Is there a complete gap above band 3 of a hexagonal lattice with plane group p31m?

An atom in the infinite continuum has H = −∇² + V with

V = −[cos x + cos y + cos(x − y)] + [cos 2x + cos 2y + cos(2x − 2y)] + 0.4 [sin(3x − 2y) + sin(3x − y) − sin(2x − 3y) − sin(2x + y) − sin(x − 3y) − sin(x + 2y)].

The coordinates are the phases bᵢ·r of the cell's reciprocal basis, so ∇² = ∂x² + ∂x∂y + ∂y², with energies in units of ħ²b₁²/2m. Reciprocal vectors G = (h, j) have integer entries, and |G|² = h² + hj + j². Bound Δ = min E₄(k) − max E₃(k), over the whole Brillouin zone of the primitive cell.

Bounds are rounded outwards (lower ones down, upper ones up), and squared distances are rounded up. Percentages and bounds on Δ come from the printed numbers, unless marked “before rounding” or “by slope”.

Term by term V ≥ −(1×3 + 1×3 + 0.4×6) = −8.4, and subdividing the cell proves V ≥ v = −4. Treated as separate oscillators (uncertified), the wells give Δ ≈ 2.1.

well at (in units of π) | per primitive cell | V | curvatures κ | quanta √(2κ) | lowest level
(0, 0.43) | 3 | −4.00 | 5.33, 11.6 | 3.26, 4.82 | 0.04
(2/3, 4/3) | 2 | 0 | 2.25, 2.25 | 2.12, 2.12 | 2.12

Symmetry and time reversal leave 1/12 of the zone, a triangle with corners Γ = (0, 0), M = (1/2, 0) and K = (1/3, 1/3), where |k|² ≤ 1/3. Plane waves up to a cutoff give upper bounds. On the rest H(k) ≥ d(G) = (|G| − |k|max)² − 4. If every d exceeds 0.8, subtracting Σ V|G⟩⟨G|V/(d − 0.8) over them (Schur) gives a lower matrix, whose levels below 0.8 are lower bounds at every k. Where a coarse search puts the edges, the two matrices give:

G² up to | waves | least d | E₃ at Γ | E₄ at M
3 | 13 | (√4 − 0.577)² − 4 ≈ −2.0 | ≤ −0.29, no lower bound | ≤ 0.96, no lower bound
4 | 19 | (√7 − 0.577)² − 4 ≈ 0.3 | ≤ −0.49, no lower bound | ≤ 0.76, no lower bound
13 | 55 | (√16 − 0.577)² − 4 ≈ 7.7 | [−0.641, −0.627] | [0.621, 0.638]
27 | 97 | (√28 − 0.577)² − 4 ≈ 18.2 | [−0.63375, −0.63337] | [0.62874, 0.62893]
49 | 187 | (√52 − 0.577)² − 4 ≈ 40.0 | [−0.63362, −0.63361] | [0.62879, 0.62880]

With 187 waves, the symmetry points and corners show that Δ ≤ 0.63 + 0.64 = 1.27:

k | levels for V = 0 | lower bands, roughly | E₃ | E₄
Γ | 0, 1 (×6) | −1.3, −0.6 | [−0.64, −0.63] | [0.74, 0.75]
M | 1/4 (×2), 3/4 (×2) | −1.2, −0.7 | [−0.65, −0.64] | [0.62, 0.63]
K | 1/3 (×3), 4/3 (×3) | −1.2, −0.7 | [−0.66, −0.65] | [0.68, 0.69]

In between, use that H(k) − |k|² is affine in k. Cut the domain into six cells and freeze the three lowest states of each centre. Their top Ritz value is at least E₃ and convex in k, so the corners prove E₃ ≤ −0.60:

corners | top Ritz value there
Γ, (1/8, 0), (1/12, 1/12) | −0.61, −0.63, −0.62
(1/12, 1/12), (1/4, 0), (1/6, 1/6) | −0.62, −0.62, −0.62
(1/8, 0), (1/4, 0), (1/12, 1/12) | −0.63, −0.62, −0.62
(1/6, 1/6), (1/3, 1/12), K | −0.61, −0.62, −0.60
(1/4, 0), M, (1/6, 1/6) | −0.62, −0.60, −0.61
(1/3, 1/12), M, K | −0.62, −0.61, −0.60

For E₄, cut the domain afresh, and in each cell add to the lower matrix a large multiple of the projector on the centre's three lowest states. That has rank three, so the least eigenvalue μ is still at most E₄. For any point c, μ − |k − c|² is concave in k, so its least value at the corners bounds the whole cell. With rounded entries this gives E₄ ≥ 0.61:

corners | μ there | c | squared distance to c | least difference
Γ, (1/4, 0), (1/6, 1/6) | 0.71, 0.66, 0.65 | (0.16, 0.12) | 0.06, 0.02, 0.01 | 0.64
(1/6, 1/6), (1/3, 1/12), K | 0.65, 0.63, 0.66 | (0.33, 0.15) | 0.03, 0.01, 0.04 | 0.62
(1/4, 0), (1/3, 1/12), (1/6, 1/6) | 0.66, 0.64, 0.66 | (0.33, 0.08) | 0.02, 0.01, 0.03 | 0.63
(1/4, 0), M, (1/3, 1/12) | 0.66, 0.62, 0.64 | (0.46, 0) | 0.05, 0.01, 0.02 | 0.61
(1/3, 1/12), (5/12, 1/6), K | 0.63, 0.64, 0.66 | (0.33, 0.15) | 0.01, 0.01, 0.04 | 0.62
(1/3, 1/12), M, (5/12, 1/6) | 0.64, 0.62, 0.63 | (0.48, 0.04) | 0.02, 0.01, 0.02 | 0.61

Conversely, E₃ ≥ −0.633615 at Γ and E₄ ≤ 0.628792 at M, so Δ ≤ 1.262407. The slack is the distance to that, as a share of its size. Now bisect the worst cell repeatedly, each half keeping its parent's bound if that is better. Here the corner values and distances aren't rounded. For comparison, the last column uses only that √(E + 4) has slope at most 1 in k, with at least as many cells.

cells | max E₃ ≤ | min E₄ ≥ | Δ ≥ | slack | time | Δ ≥, by slope
1 + 1 | −0.43 | 0.54 | 0.97 | 23% | 69 ms | −1.48
6 + 6 | −0.603 | 0.618 | 1.221 | 3.3% | 0.5 s | −0.04
24 + 24 | −0.6298 | 0.6287 | 1.2585 | 0.31% | 2.2 s | 0.63
100 + 24 | −0.633598 | 0.628761 | 1.262359 | 0.0038% | 3.9 s | 0.97

So 1.262359 ≤ Δ ≤ 1.262407, and the gap is complete. Before rounding, the cutoff's uncertainty in the two levels behind the upper bound makes up 1.5% of this interval. Discarding the cells whose bounds rule them out puts the maximum within 0.066 of Γ and the minimum within 0.0091 of M, up to symmetry, so the gap is indirect. The oscillator estimate is about 1.7 times the gap.

The same proof at other depths gives:

V scaled by | max E₃ | min E₄ | Δ
0.25 | [0.70, 0.71] | [0.80, 0.81] | [0.09, 0.11]
0.5 | [0.32, 0.33] | [0.83, 0.84] | [0.50, 0.52]
0.75 | [−0.13, −0.12] | [0.78, 0.79] | [0.90, 0.92]
1 | [−0.633615, −0.633598] | [0.628761, 0.628792] | [1.262359, 1.262407]